CH₃ torsion in methoxyallene: the A–E splitting

The CH₃ group of methoxyallene (SMILES C=C=COC), with the dihedral C–C–O–C near 160°, turns about its C–O bond. In cm⁻¹, on 2π-periodic functions,

H = −6.37 d²/dφ² + V, V = 613(1 − cos 3φ)/2 − 31(1 − cos 6φ)/2.

V was fitted to MP2/def2-TZVP energies along a relaxed scan, and F = 6.37 comes from the reduced moment of inertia; the rounded numbers define H.

H mixes the waves exp(imφ) only within a class of m modulo 3. Let E_A and E_E be the lowest levels for m ≡ 0 and m ≡ 1, and bound δ = E_E − E_A. All claims are about this model, not about experiment.

Bounds, including derived ones, are rounded outwards (lower ones down, upper ones up). Widths, ratios and the difference of two Ritz values come from the printed numbers.

With c = cos 3φ, V = 275.5 − 306.5c + 31c² ≥ 0. The positive function exp(bc) has local energy Hψ/ψ = V + 57.33(bc − b²(1 − c²)). At b = 1.36 that is 169.4624 − 228.5312c + 137.0376c², least at c = 0.834, so by Barta's inequality both levels are at least 74.18.

In plane waves the diagonal is 6.37m² + 291, and m is coupled to m ± 3 by −153.25 and to m ± 6 by 7.75. For E_E keep the 5 waves m = −5, −2, 1, 4, 7, whose diagonal entries are 450.25, 316.48, 297.37, 392.92, 603.13. The lowest eigenvector of this block is about (0.231, 0.586, 0.676, 0.370, 0.099), and gives E_E ≤ 84.29.

Since V ≥ 0 and E_E ≤ 84.3, on the omitted waves H − E_E is at least the diagonal matrix 6.37m² − 84.3, which is 323.38 at m = −8, 552.7 at m = 10, 686.47 at m = −11 and 992.23 at m = 13, and larger beyond. Eliminating them (a Schur complement) therefore takes at most Σₘ H_am H_mb/(6.37m² − 84.3) from the block, as a matrix in a and b. The corners lose 153.25²/323.38 + 7.75²/686.47 = 72.713 at m = −5 and 153.25²/552.7 + 7.75²/992.23 = 42.553 at m = 7; the off-diagonal entries beside them lose −3.67 and −2.15, and the diagonal loses 0.186 at m = −2 and 0.109 at m = 4. With 80.30 subtracted from its diagonal, the lowered block has the positive pivots 297.2, 160.7, 78.09, 38.98, 0.73. So E_E ≥ 80.30.

Keeping more waves of least |m| in each class gives:

waves | E_A | E_E | δ | width/final δ | time
1 | ≤ 291.0 | ≤ 297.4 | no bound | – | 1 ms
3 | [16, 105] | [−182, 109] | [−287, 93] | 95000 | 7 ms
5 | [81.39, 83.56] | [80.30, 84.29] | [−3.3, 2.9] | 1600 | 20 ms
7 | [82.310, 82.339] | [82.300, 82.371] | [−0.04, 0.07] | 28 | 30 ms
9 | [82.317854, 82.317934] | [82.32178, 82.32214] | [0.00384, 0.00429] | 0.11 | 50 ms
11 | [82.317869489, 82.317869496] | [82.321853383, 82.321853481] | [0.00398388, 0.00398400] | 3.0×10⁻⁵ | 70 ms

With 1 wave the omitted floor, 57.33 at |m| = 3, is not above the rounded upper bound 291, so E_A has no Schur bound. Barta's bound misses E_A by 8.1, or 2000 times δ, and the Schur bound overtakes it with 5 waves. The two levels' brackets separate with 9 waves. The difference of two Ritz values is no bound: with 7 waves it is 0.032. For methoxyallene the splitting is 119.43 to 119.44 MHz, 0.000625 of the free rotor's value 6.37 cm⁻¹.

Changing one thing at a time:

change | waves | E_A | δ | lower end/0.00398388
CD₃ (F = 3.74) | 15 | [63.397, 63.398] | [7.449×10⁻⁵, 7.450×10⁻⁵] | 0.0187
CT₃ (F = 2.84) | 15 | [55.352, 55.353] | [6.125×10⁻⁶, 6.126×10⁻⁶] | 0.00154
cos 6φ term dropped | 13 | [89.991, 89.992] | [0.00314954, 0.00314964] | 0.791
coefficient 613 lowered to 520 | 11 | [74.388, 74.389] | [0.009873, 0.009874] | 2.48
coefficient 613 raised to 700 | 13 | [89.156, 89.157] | [0.001794, 0.001795] | 0.450

Without the term in cos 6φ H is Mathieu's operator with q = 613/57.33 ≈ 10.6925. The deep-well formula 343.98·√(2/π)·q^(3/4)·exp(−4√q) gives 0.003387, which is 1.08 times the certified 0.00314954.

Gaps and ratios use the printed bounds unless stated. Intermediate decimals and uncertified values are each rounded from full precision. The final splitting is the row with 11 waves.